Heat-bath dynamics of an Ising chain with second-neighbour coupling

Each site of an infinite chain has a spin + or −. A configuration's weight has a factor 3/2 for each pair of equal neighbours, 2 for each equal pair at distance 2 and 4 for each + spin. At rate 1 each site is redrawn given all the others. Bound the generator's gap Δ in equilibrium.

All bounds are rounded outwards (lower ones down, upper ones up). The percentage width comes from the printed bounds, as does the percentage after “at least”, which is rounded down.

Minus the generator is H = Σhᵢ, with projectors hᵢ = 1 − (conditional average over site i). In each context, with a dot for that site, the odds of +:− are
36:1 in ++·++
9:1 in ++·+− −+·++
16:1 in ++·−+ +−·++
4:1 in ++·−− +−·+− −+·−+ −−·++
64:9 in +−·−+
16:9 in +−·−− −−·−+
9:4 in −+·+−
1:1 in −+·−− −−·+−
4:9 in −−·−−

Path coupling gives Δ ≥ κ if a one-site difference between two copies always heals faster, by κ, than it spreads. It spreads to a neighbour at the difference of that neighbour's two flip rates. The worst contexts, one for each net rate:
context | healing rate | spreading rates at offsets −2,−1,1,2 | net
−+−−·−−+− | 1 | 3/10, 4/25, 4/25, 3/10 | 2/25
−++−·−+−− | 1 | 3/10, 1/10, 5/26, 108/325 | 49/650
+−+−·−+−− | 1 | 432/1825, 5/26, 5/26, 108/325 | 44/949
−+−−·−+−− | 1 | 3/10, 4/25, 5/26, 108/325 | 1/65
−−+−·−+−− | 1 | 108/325, 5/26, 5/26, 108/325 | −16/325
So it fails.

On 2 free sites (in parentheses) between fixed ones, the slowest blocks of H are
++(++,+−,−+,−−)−− (and 1 more with this spectrum): [[15,−10,−5,0], [−40,50,0,−10], [−45,0,63,−18], [0,−40,−32,72]]/50, characteristic polynomial x(x − 2)(125x² − 250x + 123), eigenvalues 0, (25 − √10)/25, (25 + √10)/25, 2
+−(++,+−,−+,−−)−+: [[10,−5,−5,0], [−20,29,0,−9], [−20,0,29,−9], [0,−16,−16,32]]/25, eigenvalues 0, 21/25, 29/25, 2
+−(++,+−,−+,−−)−− (and 3 more with this spectrum): [[455,−325,−130,0], [−325,559,0,−234], [−520,0,970,−450], [0,−416,−200,616]]/650, characteristic polynomial x(x − 2)(65x² − 130x + 63), eigenvalues 0, (65 − √130)/65, (65 + √130)/65, 2
−−(++,+−,−+,−−)−−: [[26,−13,−13,0], [−13,31,0,−18], [−13,0,31,−18], [0,−8,−8,16]]/26, eigenvalues 0, 21/26, 31/26, 2

On 3 free sites, the slowest blocks of H are
+−(+++,++−,+−+,+−−,−++,−+−,−−+,−−−)−+: eigenvalues 0, 0.706, 1.10, 1.19, 1.66, …
+−(+++,++−,+−+,+−−,−++,−+−,−−+,−−−)−− (and 1 more with this spectrum): eigenvalues 0, 0.622, 1.12, 1.24, 1.62, …
−+(+++,++−,+−+,+−−,−++,−+−,−−+,−−−)−− (and 1 more with this spectrum): [[260,−130,−65,0,−65,0,0,0], [−520,850,0,−130,0,−200,0,0], [−585,0,949,−234,0,0,−130,0], [0,−520,−416,1261,0,0,0,−325], [−585,0,0,0,1040,−325,−130,0], [0,−450,0,0,−325,1009,0,−234], [0,0,−520,0,−520,0,1490,−450], [0,0,0,−325,0,−416,−200,941]]/650, eigenvalues 0, 0.633, 1.10, 1.26, 1.59, …
−−(+++,++−,+−+,+−−,−++,−+−,−−+,−−−)−−: [[460,−130,−200,0,−130,0,0,0], [−520,1170,0,−325,0,−325,0,0], [−450,0,918,−234,0,0,−234,0], [0,−325,−416,1191,0,0,0,−450], [−520,0,0,0,1170,−325,−325,0], [0,−325,0,0,−325,1100,0,−450], [0,0,−416,0,−325,0,1191,−450], [0,0,0,−200,0,−200,−200,600]]/650, eigenvalues 0, 0.539, 1.14, 1.32, 1.54, …

A short certificate, checked exactly, is M = 0.5{h₁,h₂} + 0.5{h₂,h₃} + {h₁,h₃} + ΣᵢΣ_P aᵢ(P) Pᵢ ≥ 0, where h = ΣP, with one projector P for each context:
context | a₁, a₂, a₃ | 1 − Σa
++·++ | 0.21, 0.17, 0.22 | 0.4
++·+− | 0.13, 0.16, 0.31 | 0.4
++·−+ | 0.4, −0.17, 0.37 | 0.4
++·−− | −0.28, 0.1, 0.78 | 0.4
+−·++ | 0.35, −0.15, 0.4 | 0.4
+−·+− | 0.3, −0.1, 0.4 | 0.4
+−·−+ | 0.3, 0.05, 0.25 | 0.4
+−·−− | 0.07, 0.18, 0.35 | 0.4
−+·++ | 0.3, 0.16, 0.14 | 0.4
−+·+− | 0.25, 0.1, 0.25 | 0.4
−+·−+ | 0.42, −0.1, 0.28 | 0.4
−+·−− | −0.06, 0.4, 0.26 | 0.4
−−·++ | 0.8, 0.1, −0.3 | 0.4
−−·+− | 0.25, 0.4, −0.05 | 0.4
−−·−+ | 0.35, 0.18, 0.07 | 0.4
−−·−− | 0.28, 0.05, 0.27 | 0.4
The anticommutators have total weight 1 at each distance up to 2, as in H², and farther terms commute and have products ≥ 0. So the translates of M add up to at most H² − 0.4H, and Δ ≥ 0.4.

The transfer matrix on ++, +−, −+, −− is [[24,2,0,0], [0,0,16,3], [12,4,0,0], [0,0,8,6]]/2. From x⁴ − 15x³ + 20x² + 180x − 324 = 0 its top eigenvalue is 12.38, with left vector (1, 0.09103, 0.06352, 0.01456) and right (1, 0.3811, 0.5462, 0.2329). Unrounded, these give P(+++) = 0.90347, P(++−) = 0.02869, P(+−+) = 0.02995, P(+−−) = 0.00239, P(−++) = 0.02869, P(−+−) = 0.00365, P(−−+) = 0.00239, P(−−−) = 0.00077.

Upper bounds. A test function Σₓe^(ikx)uₓ gives Δ ≤ f/S, its Dirichlet form over its variance, per site. Below, [w] is 1 where the string w occurs and 0 elsewhere. For u = spin at k = 0, f sums probability × rate × |change|² over one direction of each move that contributes: ++(−→+)++ 0.0236 × 36/37 × 4; ++(−→+)+− 0.00299 × 9/10 × 4; ++(−→+)−+ 0.00161 × 16/17 × 4; ++(−→+)−− 0.000515 × 4/5 × 4; −+(−→+)++ 0.00299 × 9/10 × 4; −+(−→+)+− 0.000380 × 9/13 × 4; −+(−→+)−+ 0.000204 × 4/5 × 4; −+(−→+)−− 0.0000654 × 1/2 × 4; +−(−→+)++ 0.00161 × 16/17 × 4; +−(−→+)+− 0.000204 × 4/5 × 4; +−(−→+)−+ 0.000440 × 64/73 × 4; +−(−→+)−− 0.000141 × 16/25 × 4; −−(−→+)++ 0.000515 × 4/5 × 4; −−(−→+)+− 0.0000654 × 1/2 × 4; −−(−→+)−+ 0.000141 × 16/25 × 4; −−(−→+)−− 0.0000449 × 4/13 × 4. S is the Fourier sum of the covariances at all distances, and both come from unrounded values. The best few distinct bounds from each length of string, with k the best multiple of π/2 or π/3 for each u:
u | mean | covariance at distance 0, 1, … | k | S | f | Δ ≤
spin | 0.929 | 0.137, 0.00760, 0.0126 | 0 | 0.1833 | 0.1337 | 0.730
[++] | 0.932 | 0.0632, 0.0345, 0.00673 | 0 | 0.1550 | 0.1186 | 0.766
[+−] | 0.0323 | 0.0313, −0.00105, 0.00233 | 0 | 0.0343 | 0.0292 | 0.852
[+++] | 0.903 | 0.0872, 0.0594, 0.0324 | 0 | 0.292 | 0.232 | 0.795
[+−+] | 0.0299 | 0.0290, −0.000897, 0.00223 | π | 0.0360 | 0.0337 | 0.937
[++++] | 0.876 | 0.109, 0.0819, 0.0558, 0.0305 | 0 | 0.4653 | 0.3820 | 0.821
Optimizing u on 3, 4, 5, 7, 9 sites (4, 8, 16, 64, 256 parameters, 0.4 s) gives Δ ≤ 0.7249, 0.7227, 0.7215, 0.7212, 0.7212 at k = 0.

Lower bounds. Let εₘ be the least nonzero level of m consecutive terms with the worst fixed boundary. Terms more than 2 apart commute, so their products are ≥ 0, and ‖h‖ ≤ 1. Squaring the block and adding its translates, as Knabe did, then gives Δ ≥ (mεₘ − 2²)/(m − 2). Gosset and Mozgunov's weights j(m + 1 − j) on the terms give (225/196)(ε₈ − 8/15) at m = 8. More flexibly, a semidefinite program makes Σᵢⱼhᵢhⱼ/(m − |i − j|) − γΣhᵢ/m + Y⊗1 − 1⊗Y ≥ 0 on the block, where Y acts on the excited states of m − 1 terms, within each class of strings that they connect. Over all translates Y cancels and only distant products are missing, so H² ≥ γH and Δ ≥ γ.
m | largest matrix | εₘ ≥ | that boundary | Knabe | Gosset–Mozgunov | unknowns in Y | γ | seconds
3 | 8 | 0.5386 | −−…−− | none | none | 96 | 0.408 | 0.07
4 | 16 | 0.4696 | −−…−− | none | none | 448 | 0.577 | 0.2
5 | 32 | 0.4754 | −−…−− | none | none | 1920 | 0.696 | 2
6 | 64 | 0.5044 | −−…−− | none | none | 7936 | 0.7151 | 101
7 | 128 | 0.5396 | −−…−− | none | none | – | not run | 0.2
8 | 256 | 0.5700 | −−…−− | 7/75 | 0.0420 | – | not run | 0.9

What mattered at m = 5. Each version of that inequality is limited by a worst block state (uncertified), whose products at distance 0, 1, … add up to about the best γ, in units of its energy. With Y = 0 it has 14, 20, 32, 20, 14% of its energy on successive terms, whereas Y forces equal shares.
version | % of its energy in the leading contexts | products by distance | γ
Y = 0 | ++·−−: 13, −−·++: 13, −−·−−: 10, −+·+−: 9, the rest: 55 | 1.000, −0.282, −0.499, 0.010, 0.004 | 0.231
no products beyond distance 2 | −−·−−: 9, +−·−−: 9, −−·−+: 9, ++·++: 8, the rest: 65 | 1.000, −0.158, −0.365 | 0.476
full | ++·++: 44, ++·+−: 10, −+·++: 10, ++·−+: 6, the rest: 30 | 1.000, −0.113, −0.222, 0.017, 0.014 | 0.696

So 0.7151 ≤ Δ ≤ 0.7212, a width of 0.85% of the upper bound. The level ε₈ ≤ 0.5701, with 7, 11, 16, 16, 16, 16, 11, 7% of its energy on successive terms, lies at least 20% below Δ: the ends put it inside the bulk gap.